How much charge puts AlHe¹⁴⁺'s 2pπ level at −28.125?

An electron in ℝ³ has H = −½Δ − λ(13/r_A + 2/r_B) in atomic units, with A and B fixed 0.4 apart. 2pπ is the lowest level with axial angular momentum 1. We enclose the coupling λ at which its energy is −28.125.

Bounds are rounded outwards (lower ones down, upper ones up), and the denominator ⟨P·WP⟩ is rounded down. Gaps come from the printed bounds.

Put ξ = (r_A+r_B)/0.4, η = (r_B−r_A)/0.4 and ψ = (x+iy)e^(−1.5ξ)P(ξ,η), with AB along z. Times 2r_Ar_B, the equation becomes LP = λWP, with W = 6ξ + 4.4η ≥ 1.6 and
LP = −(ξ²−1)(P_ξξ − 3P_ξ) − 4ξ(P_ξ − 1.5P) − (1−η²)(P_ηη − 2.25P) + 4ηP_η.
L is symmetric for the weight [(ξ²−1)(1−η²)]e^(−3ξ), under which ξ and η are independent, with ⟨ξ⟩ = 7/4, ⟨ξ²⟩ = 10/3, ⟨η²⟩ = 1/5, ⟨η⁴⟩ = 3/35, ⟨η⁶⟩ = 1/21, ⟨η⁸⟩ = 1/33 and ⟨η¹⁰⟩ = 3/143.

λ is the lowest eigenvalue of this problem, and Temple's bound needs a floor ρ under the second. The values of 1/λ are the eigenvalues of the attraction relative to −½Δ + 28.125. For one charge Z they are (2/15)Z times 1/2 (once), 1/3, 1/4, …, from hydrogen's levels at m = 1. By Weyl's inequality, the sum's second is at most A's second plus B's first. So 1/λ₂ ≤ (26/15)(1/3) + (4/15)(1/2), and ρ = 45/32 will do. Adding the two top ones already gives λ ≥ 1.

L acts as
L(1) = 2.25 + 6ξ − 2.25η²,
L(η) = 6.25η + 6ξη − 2.25η³,
L(η²) = −2 + 12.25η² + 6ξη² − 2.25η⁴,
L(η³) = −6η + 20.25η³ + 6ξη³ − 2.25η⁵,
so P = 6 + 7η + 5η² + 2η³ has LP = 3.5 + 36ξ + 31.75η + 42ξη + 47.75η² + 30ξη² + 24.75η³ + 12ξη³ − 11.25η⁴ − 4.5η⁵ and WP = 36ξ + 26.4η + 42ξη + 30.8η² + 30ξη² + 22η³ + 12ξη³ + 8.8η⁴.
Then ⟨P·LP⟩/⟨P·WP⟩ ≈ 815.727/770.161, the mean, is between 1.0591 and 1.0592, so λ ≤ 1.0592. The residual f = LP − 1.06WP is
3.5 − 2.16ξ + 3.766η − 2.52ξη + 15.102η² − 1.8ξη² + 1.43η³ − 0.72ξη³ − 20.578η⁴ − 4.5η⁵.
Averaged over η, f² is about 26.108 − 27.901ξ + 8.1043ξ², and its exact coefficients give ⟨f²⟩ ≤ 4.30. The variance is at most ⟨f²/W⟩/⟨P·WP⟩, and W ≥ 1.6 puts that under 4.30/(1.6×770.161) ≤ 0.00349. Temple's bound, mean − variance/(ρ − mean), is λ ≥ 1.0591 − 0.00349/(45/32 − 1.0592) ≥ 1.049.

Goerisch's device recovers what W ≥ 1.6 wastes: for any polynomial w, ⟨f²/W⟩ ≤ 2⟨fw⟩ − ⟨Ww²⟩ + ⟨(f−Ww)²⟩/1.6. From 2.69 at w = 0, the best w of degrees (0,1) in ξ and η gives 2.26 (λ ≥ 1.0506), (1,2) gives 1.19 (λ ≥ 1.0546), (1,4) gives 0.531 (λ ≥ 1.0571), (2,6) gives 0.405 (λ ≥ 1.0575) and (4,8) gives 0.381 (λ ≥ 1.0576).

At w = 0, dropping any term but the 6 from 6 + 7η + 5η² + 2η³ leaves only λ ≤ 1.16 without 7η, [0.60, 1.08] without 5η² and [0.994, 1.063] without 2η³.

Lehmann's method maximizes Temple's bound over all P of given degrees in ξ and η, still with ρ = 45/32. The small w has the same degrees as P, and the large w, which the gap refers to, one more in ξ and two more in η. Each row raises whichever degree turns out to help more.
degrees | λ ≥ (small w) | λ ≥ (large w) | λ ≤ | gap/λ | time
(0,0) | none | 0.885 | 1.172 | 27% | 2 ms
(0,1) | 0.909 | 1.032 | 1.077 | 4.3% | 3 ms
(0,2) | 1.0342 | 1.0532 | 1.0604 | 0.68% | 4 ms
(0,3) | 1.0523 | 1.0574 | 1.0590 | 0.15% | 6 ms
(1,3) | 1.05704 | 1.05809 | 1.05862 | 0.050% | 20 ms
(1,4) | 1.058184 | 1.058458 | 1.058556 | 0.0093% | 30 ms
(2,4) | 1.058441 | 1.058516 | 1.058545 | 0.0027% | 50 ms
(2,5) | 1.058506 | 1.058533 | 1.058544 | 0.0010% | 80 ms
(3,5) | 1.0585356 | 1.0585404 | 1.0585425 | 0.00020% | 0.1 s

By scaling, charges 13 and 2 at the distance 0.4λ have the energy (−28.125)/λ². By the virial theorem, distance times energy falls as they part, so AlHe¹⁴⁺ at 0.4 has 2pπ above (−28.125)/1.05854 ≥ −26.57.